Charge transfer with three strictly correlated electrons on 8 sites of a simple cubic lattice

A finite lattice model has three electrons, at most one per site. The sites are A (0,1,0), B (0,0,1), C (0,1,1), D (0,2,1), E (1,2,1), F (2,2,1), G (0,1,2), H (1,2,2). The softened Coulomb pair energy 500/√(r² + 9) is rounded to w = 158, 151, 144, 139, 134, 129, 121 at squared distances r² = 1, 2, 3, 4, 5, 6, 8. For 0 ≤ x ≤ 0.5 the mean occupations are ρ = A 0.3, B 0.1 + x, C 0.8 − x, D 0.6 − x, E 0.5, F x, G 0.5 − x, H 0.2 + x. A plan is a mixture of configurations (lists of occupied sites) with these means, and V(x) is the least mean repulsion of any plan.

The pair energies are
    B   C   D   E   F   G   H
A 151 158 151 144 129 139 129
B     158 139 134 121 151 129
C         158 151 134 158 144
D             158 139 151 151
E                 158 144 158
F                     129 151
G                         151

Lower bounds. For a potential u on the sites, let c be the least of repulsion minus summed u over the 56 configurations. Averaging over a plan gives V(x) ≥ c + Σ u_i ρ_i(x), a line of slope u_B + u_F + u_H − u_C − u_D − u_G. Each u below is optimal at the stated x, and a configuration that attains c is in brackets.
1. At x = 0, u = (28, 18, 54, 50, 36, 0, 36, 22) has c = 431 − 104 = 327 (ACH) and Σuρ = 123.8 − 100x, so V ≥ 450.8 − 100x.
2. At x = 0.5, u = (10, 0, 30, 18, 30, 8, 6, 18) has c = 421 − 48 = 373 (ACF) and Σuρ = 59.4 − 28x, so V ≥ 432.4 − 28x.
3. Lines 1 and 2 cross at x ≈ 0.26, where u = (10, 4, 36, 30, 32, 0, 20, 20) has c = 431 − 66 = 365 (ACH) and Σuρ = 80.2 − 62x, so V ≥ 445.2 − 62x.
4. Lines 1 and 3 cross at x ≈ 0.15, where u = (26, 18, 52, 48, 34, 0, 36, 22) has c = 431 − 100 = 331 (ACH) and Σuρ = 119.4 − 96x, so V ≥ 450.4 − 96x.
5. Lines 2 and 3 cross at x ≈ 0.38, where u = (8, 0, 32, 18, 30, 0, 8, 10) has c = 421 − 40 = 381 (ACF) and Σuρ = 59.8 − 48x, so V ≥ 440.8 − 48x.
6. Lines 3 and 4 cross at x ≈ 0.15, where u = (12, 4, 38, 34, 34, 0, 22, 22) has c = 431 − 72 = 359 (ACH) and Σuρ = 87.2 − 68x, so V ≥ 446.2 − 68x.
7. Lines 3 and 5 cross at x ≈ 0.31, where u = (10, 4, 36, 24, 32, 0, 14, 14) has c = 431 − 60 = 371 (ACH) and Σuρ = 72.4 − 56x, so V ≥ 443.4 − 56x.
8. Lines 2 and 5 cross at x = 0.42, where u = (10, 0, 32, 20, 32, 8, 8, 18) has c = 421 − 50 = 371 (ACF) and Σuρ = 64.2 − 34x, so V ≥ 435.2 − 34x.

Upper bounds. At both ends, and wherever the highest line changes, a plan attains it:
x = 0: 0.3 CDG + 0.2 ACH + 0.2 CDE + 0.1 AEG + 0.1 BDE + 0.1 CEG costs 0.3·467 + 0.2·431 + 0.2·467 + 0.1·427 + 0.1·431 + 0.1·453 = 450.8.
Lines 1 and 4, x = 0.4/4 = 0.1: 0.2 ACH + 0.2 BDE + 0.2 CEG + 0.1 AEG + 0.1 CDF + 0.1 CDG + 0.1 CDH costs 0.2·431 + 0.2·431 + 0.2·453 + 0.1·427 + 0.1·431 + 0.1·467 + 0.1·453 = 440.8.
Lines 4 and 6, x = 4.2/28 = 0.15: 0.25 CEG + 0.2 ACH + 0.15 BDE + 0.15 CDF + 0.1 AEG + 0.1 BDH + 0.05 CDH costs 0.25·453 + 0.2·431 + 0.15·431 + 0.15·431 + 0.1·427 + 0.1·419 + 0.05·453 = 436.
Lines 6 and 3, x = 1/6: 7/30 CEG + 0.2 ACH + 1/6 CDF + 2/15 BDE + 2/15 BDH + 0.1 AEG + 1/30 CEH costs (7/30)·453 + 0.2·431 + (1/6)·431 + (2/15)·431 + (2/15)·419 + 0.1·427 + (1/30)·453 = 6523/15.
Lines 3 and 7, x = 1.8/6 = 0.3: 0.3 BDF + 0.2 ACH + 0.2 CEH + 0.1 AEG + 0.1 BEH + 0.1 CEG costs 0.3·399 + 0.2·431 + 0.2·453 + 0.1·427 + 0.1·421 + 0.1·453 = 426.6.
Lines 7 and 5, x = 2.6/8 = 0.325: 0.275 BDF + 0.225 CEH + 0.175 ACH + 0.125 AEG + 0.125 BEH + 0.05 CFG + 0.025 BCE costs 0.275·399 + 0.225·453 + 0.175·431 + 0.125·427 + 0.125·421 + 0.05·421 + 0.025·443 = 425.2.
Lines 5 and 8, x = 5.6/14 = 0.4: 0.3 BEH + 0.2 ACH + 0.2 BDF + 0.1 AFG + 0.1 CEF + 0.1 CEH costs 0.3·421 + 0.2·431 + 0.2·399 + 0.1·397 + 0.1·443 + 0.1·453 = 421.6.
Lines 8 and 2, x = 2.8/6 = 7/15: 13/30 BEH + 1/6 ACF + 2/15 BDF + 2/15 CFH + 1/15 AEH + 1/30 ACH + 1/30 AFG costs (13/30)·421 + (1/6)·421 + (2/15)·399 + (2/15)·429 + (1/15)·431 + (1/30)·431 + (1/30)·397 = 1258/3.
x = 0.5: 0.5 BEH + 0.2 ACF + 0.1 AFH + 0.1 BDF + 0.1 CFH costs 0.5·421 + 0.2·421 + 0.1·409 + 0.1·399 + 0.1·429 = 418.4.
Mixing neighbouring plans attains it in between, so V is exact throughout. Its greatest sag below its end-to-end chord is 5.13, and relative to that the largest gap was 80% with 2 lines, 17% with 3 or 4 and 5.5% with 5 to 7.

At a kink two potentials are optimal, so their difference stops a combination of counts n from fluctuating:
x | slope | in every optimal plan
0.1 | −100 → −96 | n(BFGH) = 1
0.15 | −96 → −68 | n(EFH) = 1
1/6 | −68 → −62 | n(BF) − n(D) = 0
0.3 | −62 → −56 | n(DGH) = 1
0.325 | −56 → −48 | 2n(F) + n(AE) − n(DG) = 1
0.4 | −48 → −34 | 4n(FH) + n(ADE) = 5
7/15 | −34 → −28 | n(ABFH) = 2
For any bias b between −96 and −68, V(x) − bx is least at x = 0.15.